A ring of 20 squares around 1/4 of a flux quantum

A B C D E
F ○ ○ G H
I J K L M
N O P Q ·
R S T · ·

A flux f = 1/4 threads the hole ○, and the lettered unit squares are field-free, with Neumann walls. Bound the lowest eigenvalue λ₁ of the continuum magnetic Laplacian.

Bounds, including those on the difference between two levels, are rounded outwards (lower ones down, upper ones up). Gaps and that difference come from the printed bounds.

For an upper bound, let ψ have constant modulus, and let its phase change only across the strips from the hole to the outside: B, C and F of length 1; GH of length 2; JOS and KPT of length 3. They add like resistors, to Σ1/length = 25/6, so λ₁ ≤ (π/2)²/(20×25/6) ≤ 0.0297.

From below, split ψ into its means on the squares and a remainder, which costs at least π². That gives 1/λ₁ ≤ 1/a + 1/π², where a is the lowest level of the squares' graph Laplacian, with the phase π/2 on IJ, NO and RS. Less 0.0145, that matrix has these Gaussian pivots:

square | neighbours | diagonal | pivot
A | B F | 1.9855 | 1.986
B | A C | 1.9855 | 1.482
C | B D | 1.9855 | 1.311
D | C E G | 2.9855 | 2.223
E | D H | 1.9855 | 1.536
F | A I | 1.9855 | 1.183
G | D H L | 2.9855 | 2.384
H | E G M | 2.9855 | 1.618
I | F J N | 2.9855 | 2.123
J | I K O | 2.9855 | 2.514
K | J L P | 2.9855 | 2.588
L | G K M Q | 3.9855 | 2.990
M | H L | 1.9855 | 0.761
N | I O R | 2.9855 | 2.401
O | J N P S | 3.9855 | 2.885
P | K O Q T | 3.9855 | 2.976
Q | L P | 1.9855 | 0.824
R | N S | 1.9855 | 1.427
S | O R T | 2.9855 | 1.411
T | P S | 1.9855 | 0.0011

All 20 are positive, so a > 0.0145 and λ₁ ≥ 0.0144. On Crouzeix–Raviart triangles of diameter h:

h | edges | Liu's bound | linear Ritz | gap/Ritz | time
1 | 133 | 0.0157 | 0.0192 | 18% | 20 ms
1/2 | 506 | 0.0166 | 0.0180 | 7.8% | 30 ms
1/4 | 1972 | 0.01697 | 0.01751 | 3.1% | 50 ms
1/8 | 7784 | 0.01713 | 0.01735 | 1.3% | 0.2 s

Given Liu's bound on a higher level, Lehmann–Goerisch with quartic elements encloses two.

f | graph bound | given | λ₁ | λ₂ | strips' bound
1/12 | 0.00168 | λ₃ ≥ 0.383 | 0.002002 to 0.002003 | 0.2476 to 0.2477 | π²/3000 ≤ 0.00329
1/6 | 0.00665 | λ₃ ≥ 0.411 | 0.007890 to 0.007892 | 0.2207 to 0.2208 | π²/750 ≤ 0.0132
1/4 | 0.0144 | λ₃ ≥ 0.441 | 0.01723 to 0.01724 | 0.1905 to 0.1906 | 3π²/1000 ≤ 0.0297
1/3 | 0.0244 | λ₃ ≥ 0.469 | 0.02896 to 0.02898 | 0.1625 to 0.1626 | 2π²/375 ≤ 0.0527
5/12 | 0.0340 | λ₃ ≥ 0.487 | 0.04043 to 0.04044 | 0.1408 to 0.1409 | π²/120 ≤ 0.0823
1/2 | 0.0386 | λ₃ ≥ 0.494 | 0.04580 to 0.04581 | 0.1320 to 0.1321 | 3π²/250 ≤ 0.119

At f = 1/2 they avoid crossing by 0.0861 to 0.0863, and the lower quartic state has these probabilities, in percent and uncertified:

0.5 0.1 1.1 3.2 4.3
2.1   ○   ○ 4.6 5.1
4.8 5.9 6.5 6.1 5.9
6.5 6.9 7.1 6.9   ·
7.3 7.5 7.6   ·   ·